Counting the levels of FB¹³⁺ under −8 at R = 4

An electron in ℝ³ has H = −½Δ − 9/r_A − 5/r_B in atomic units, with A and B fixed 4 apart. How many states, not counting spin, lie below E = −8?

Intervals for energies are rounded outwards (lower ends down, upper ends up). The percentage comes from the printed numbers.

The united atom, of charge 14, has n < 7/2 there, or 1 + 4 + 9 = 14 states. Separate atoms, each shifted by the other charge over R, have 1 + 4 = 5 on A under −27/4 and 1 on B under −23/4. The classical phase space holds 5.98. None of this is a proof.

With ξ = (r_A+r_B)/4, η = (r_B−r_A)/4 and axial angular momentum ±m, 2r_Ar_B(H + 8) splits into
X = −∂(ξ²−1)∂ + m²/(ξ²−1) + 64(ξ²−1) − 56ξ and Y = −∂(1−η²)∂ + m²/(1−η²) + 64(1−η²) − 16η.
Its positive prefactor keeps the number of negative directions, so each pair of eigenvalues with αᵢ + βⱼ < 0 is one level under −8, whose united-atom name has l = j+m and n = i+l+1. On Laguerre and Legendre series X and Y are diagonal plus squares. Dropping all squares gives αᵢ ≥ 16(2i+m+1) − m²/4 − 64.75 and βⱼ ≥ l(l+1) − 16. Keeping the squares among the first N and L coefficients raises these floors, and setting the other coefficients to zero gives ceilings. That brackets the number of levels at each m:
N | L | m=0 | m=1 | m≥2 | states | time
0 | 0 | 0–15 | 0–9 | 0–5 | 0–43 | 1 ms
2 | 3 | 3–12 | 1–6 | 0–2 | 5–28 | 3 ms
3 | 5 | 4–7 | 1–3 | 0 | 6–13 | 3 ms
4 | 7 | 4–5 | 1 | 0 | 6–7 | 4 ms
5 | 9 | 4 | 1 | 0 | 6 | 4 ms

Here are the eigenvalues, each certified to a unit in its last place, and the last β with which each α has a negative sum. All of them grow with m, so the first empty m ends the list.
m = 0: α = −42.715, −13.557, 19.711, …; β = 0.000, 29.840, 29.845, 53.893, …. −42.715 pairs up to 29.845 (1sσ to 3dσ); −13.557 pairs up to 0.000 (2sσ).
m = 1: α = −29.2, 2.1, …; β = 16.0, 43.4, …. −29.2 pairs up to 16.0 (2pπ).
m = 2: α = −15.6, …; β = 32.0, …. No sum is negative.
That makes exactly 4 + 2×(1) = 6 states.

Compared with the united atom, 3sσ, 3pσ, 3pπ, 3dπ and 3dδ have risen above −8. The last level in is 2sσ, in [−11.3, −11.2], and the first out is 4fσ, in [−6.3, −6.2]. Phase space was 0.33% too low.

At R = 2, X's last terms become 16(ξ²−1) − 28ξ, and Y's 16(1−η²) − 8η.
m = 0: α = −22.974, −9.547, 7.913, …; β = 0.000, 13.091, 14.130, 21.406, 28.629, …. −22.974 pairs up to 21.406 (1sσ to 4fσ); −9.547 pairs up to 0.000 (2sσ).
m = 1: α = −17.49, −1.75, …; β = 8.00, 17.62, …. −17.49 pairs up to 8.00 (2pπ).
m = 2: α = −11.7, …; β = 16.0, …. No sum is negative.
That makes exactly 5 + 2×(1) = 7 states. From R = 4, the list gains 4fσ.

At R = 8, X's last terms become 256(ξ²−1) − 112ξ, and Y's 256(1−η²) − 32η.
m = 0: α = −82.602, −21.536, 43.606, …; β = 0.000, 61.931, 61.931, 119.393, …. −82.602 pairs up to 61.931 (1sσ to 3dσ); −21.536 pairs up to 0.000 (2sσ).
m = 1: α = −53.1, 10.1, …; β = 32.0, 91.8, …. −53.1 pairs up to 32.0 (2pπ).
m = 2: α = −23.6, …; β = 64.0, …. No sum is negative.
That makes exactly 4 + 2×(1) = 6 states.